Levels of a power plus a logarithm in two dimensions, bounded by its classical partition function

In the continuum in two dimensions, H = −∇² + V(r) (ħ = 1, mass ½), with V(r) = r² − ln r. Bound the lowest level E for |m| = 0, 1, 2, 4, 6, 8 and 9, from integrals of the Boltzmann factor e^(−tV). Errors, in brackets, are relative to the kinetic energy.

Bounds are rounded outwards (lower ones down, upper ones up). Errors come from the printed numbers, unless stated otherwise.

Dividing out r^|m| makes each of these levels a ground state in D = 2 + 2|m| dimensions. There the classical partition function is Z = cJ/t^(D/2), with J = ∫r^(D−1) e^(−tV) dr and c = 2^(1−D)/Γ(D/2). Golden–Thompson gives e^(−tE) ≤ Z for every t (Symanzik's bound). One can instead bound the kinetic energy by the density's entropy (log-Sobolev), and then use Gibbs' variational principle. That raises the bound to E ≥ (D ln(e/2) − ln Z)/t, which is exact for an oscillator. For comparison, Hardy's inequality gives E ≥ min[V + 0.25(D − 2)²/r²]. From above, ψ = e^(−tV/2) has the energy ⟨V⟩ + 0.25t²⟨V′²⟩, where V′ = 2r − 1/r. Integrals are enclosed in interval arithmetic, and errors are measured from the middle of a validated node count's interval.

For m = 0, D = 2, c = 1/2 and 2.2115 < E < 2.2116, with a kinetic energy near 0.789.
- Symanzik, at t = 1.8: J ≈ 0.1574 and ln Z ≈ −3.130, so E ≥ 1.738 (60%).
- Log-Sobolev, at t = 1.2: J ≈ 0.33372, so tE is at least about 0.6137 + 1.9729, and E ≥ 2.155 (7.2%). Numerically, Gibbs' step causes 77% of the unrounded error.
- The trial state, at t = 0.87: ⟨V⟩ ≈ 1.5928 and ⟨V′²⟩ ≈ 4.59770, so E ≤ 2.463 (32%).

The log-Sobolev bound in the other sectors:
|m| | c | t | J | ln Z | lower
1 | 1/8 | 1.13 | 0.50904 | −2.9991 | 3.740 (0.77%)
2 | 1/64 | 1.09 | 1.28698 | −4.16512 | 5.5103 (0.21%)
4 | 1/12288 | 1.05 | 20.8101 | −6.62489 | 9.2318 (0.042%)
6 | 1/5898240 | 1.036 | 742.7738 | −9.227343 | 13.05336 (0.015%)
8 | 1/5284823040 | 1.03 | 46532.80 | −11.906221 | 16.92191 (0.0072%)
9 | 1/190253629440 | 1.025 | 449860.3 | −13.201858 | 18.86723 (0.0050%)

The other two lower bounds, the trial state's upper bound, and the true level with its uncertified kinetic energy:
|m| | Hardy | Symanzik | trial state | E between | ⟨T⟩
1 | 1.93 (103%) | 2.81 (53%) | 3.812 (3.3%) | 3.7535 and 3.7536 | 1.77
2 | 3.62 (69%) | 4.06 (53%) | 5.539 (0.83%) | 5.51606 and 5.51607 | 2.76
4 | 7.29 (41%) | 6.73 (53%) | 9.2410 (0.15%) | 9.23381 and 9.23382 | 4.76
6 | 11.09 (29%) | 9.50 (53%) | 13.0580 (0.054%) | 13.054361 and 13.054362 | 6.75
8 | 14.95 (23%) | 12.31 (53%) | 16.9246 (0.024%) | 16.922542 and 16.922543 | 8.75
9 | 16.89 (20%) | 13.73 (53%) | 18.8694 (0.017%) | 18.867717 and 18.867718 | 9.75

Hardy beats Symanzik for |m| = 4, 6, 8 and 9, but never beats log-Sobolev here.